Random isotopes in a harmonic ABB chain: the zero-point energy

Atoms of mass 1 on the infinite ABB chain (the pattern A, B, B repeats) have one displacement x each. An A site (1/3 of all) has 2 AB bonds, and a B site has 1 AB bond and 1 BB bond. A bond costs ½K(x_i − x_j)², with K = 1 (AB) and 1 (BB), and each site has a tether x². Independently, with probability 1/2, each B atom has its mass multiplied by 2.
Bound the quantum ground-state energy per atom, e, with ħ = 1.

Bounds and ranges, including those in percent, are rounded outwards (lower ends down, upper ends up). Gaps and other percentages come from the printed bounds.

Let ξ = 1 or 1/2 be the factor on a B atom's inverse mass, so that ξ_k = ⟨ξᵏ⟩ = 3/4, 5/8, 9/16, 17/32. With D the force-constant matrix in mass-weighted coordinates, e = ½ tr √D per atom. This is 0.983342 to 0.983343 if every ξ = 1, and 0.791618 to 0.791619 if every ξ = 1/2. It is jointly concave in the ξ's and, as a trace norm, jointly convex in their square roots. By Jensen's inequality, the uniform crystal with ξ = 3/4 gives e ≤ 0.89557, and that with ξ = 0.7285 ≤ ⟨√ξ⟩² gives e ≥ 0.88738. With Φ the force constants, D has the spectrum of D′ = √Φ M⁻¹ √Φ, which is linear in the ξ's. Raising one ξ lowers D′^(−1/2), and with it the slope of e in any other, so e is also concave in the probability. Two pure domains thus give e ≥ 1/2 × 0.983342 + 1/2 × 0.791618 ≥ 0.88748.

At most μ₀ = 1 mode per atom can have ω > 0. The moments μ_k = tr Dᵏ per atom are sums over closed walks on the atoms. Staying has the weight 4/m on A and 4/m on B, and stepping along a bond −K/m. Using one B atom j times brings a factor ξ_j:
μ₁ = 4/3 + (8/3)ξ₁ = 10/3
μ₂ = 16/3 + (4/3)ξ₁ + (32/3)ξ₂ + (2/3)ξ₁² = 107/8
μ₃ = 64/3 + 8ξ₁ + 8ξ₂ + (128/3)ξ₃ + 8ξ₁ξ₂ = 721/12
μ₄ = 256/3 + (128/3)ξ₁ + 44ξ₂ + (4/3)ξ₁² + (128/3)ξ₃ + (8/3)ξ₁ξ₂ + (512/3)ξ₄ + (128/3)ξ₁ξ₃ + 22ξ₂² = 9219/32

Now 2e sums ω over the modes, and μ_k sums ω²ᵏ. By Hölder's inequality, e ≤ ½√(μ₀μ₁) ≤ 0.9129 and e ≥ ½√(μ₁³/μ₂) ≥ 0.8320. Polynomials that are nonnegative for ω ≥ 0 and have no odd power beyond ω, summed over the modes, do better:
(ω − 1.5)²(ω − 2)²(ω² + 7ω + 15.25) = ω⁶ − 15.5ω⁴ + 140.3125ω² − 257.25ω + 137.25 ≥ 0, so 514.5e ≤ 137.25μ₀ + 140.3125μ₁ − 15.5μ₂ + μ₃, or e ≤ 0.8897.
ω(ω − 1.5)²(ω − 2.5)²(316ω³ + 2528ω² + 7201ω + 7680) = 316ω⁸ − 5597ω⁶ + 36387.25ω⁴ − 129135.9375ω² + 108000ω ≥ 0, so 216000e ≥ 129135.9375μ₁ − 36387.25μ₂ + 5597μ₃ − 316μ₄, or e ≥ 0.8751.

Such polynomials with n double roots need the moments up to μ_2n, and the best roots are Gauss nodes. The moments are exact, from an expansion in the fluctuations of ξ with the listed number of terms.
n | μ_2n/μ_(2n−1) | terms | e ≥ | e ≤ | gap/upper bound | seconds from n − 1 to n
2 | 4.79 | 86 | 0.8809 | 0.8887 | 0.88% | 0.001
3 | 5.12 | 189 | 0.88673 | 0.88764 | 0.10% | 0.002
4 | 5.29 | 391 | 0.887454 | 0.887561 | 0.012% | 0.002
5 | 5.39 | 754 | 0.887540 | 0.887554 | 0.0016% | 0.003
6 | 5.47 | 1370 | 0.887551 | 0.887554 | 0.00034% | 0.003
In all, 0.887551 ≤ e ≤ 0.887554.

The random mixture lies 0.007% to 0.009% above two pure domains, so zero-point motion strictly favours demixing. At other probabilities, with n = 15:
probability | μ₁ | μ₂ | e ≥ | e ≤ | excess over domains
0.1 | 58/15 | 10241/600 | 0.964196 | 0.964197 | 0.002% to 0.003%
0.25 | 11/3 | 1505/96 | 0.935465 | 0.935466 | 0.005% to 0.006%
0.75 | 3 | 11.09375 | 0.839603 | 0.839604 | 0.006% to 0.007%
0.9 | 2.8 | 9.735 | 0.810816 | 0.810817 | 0.003% to 0.004%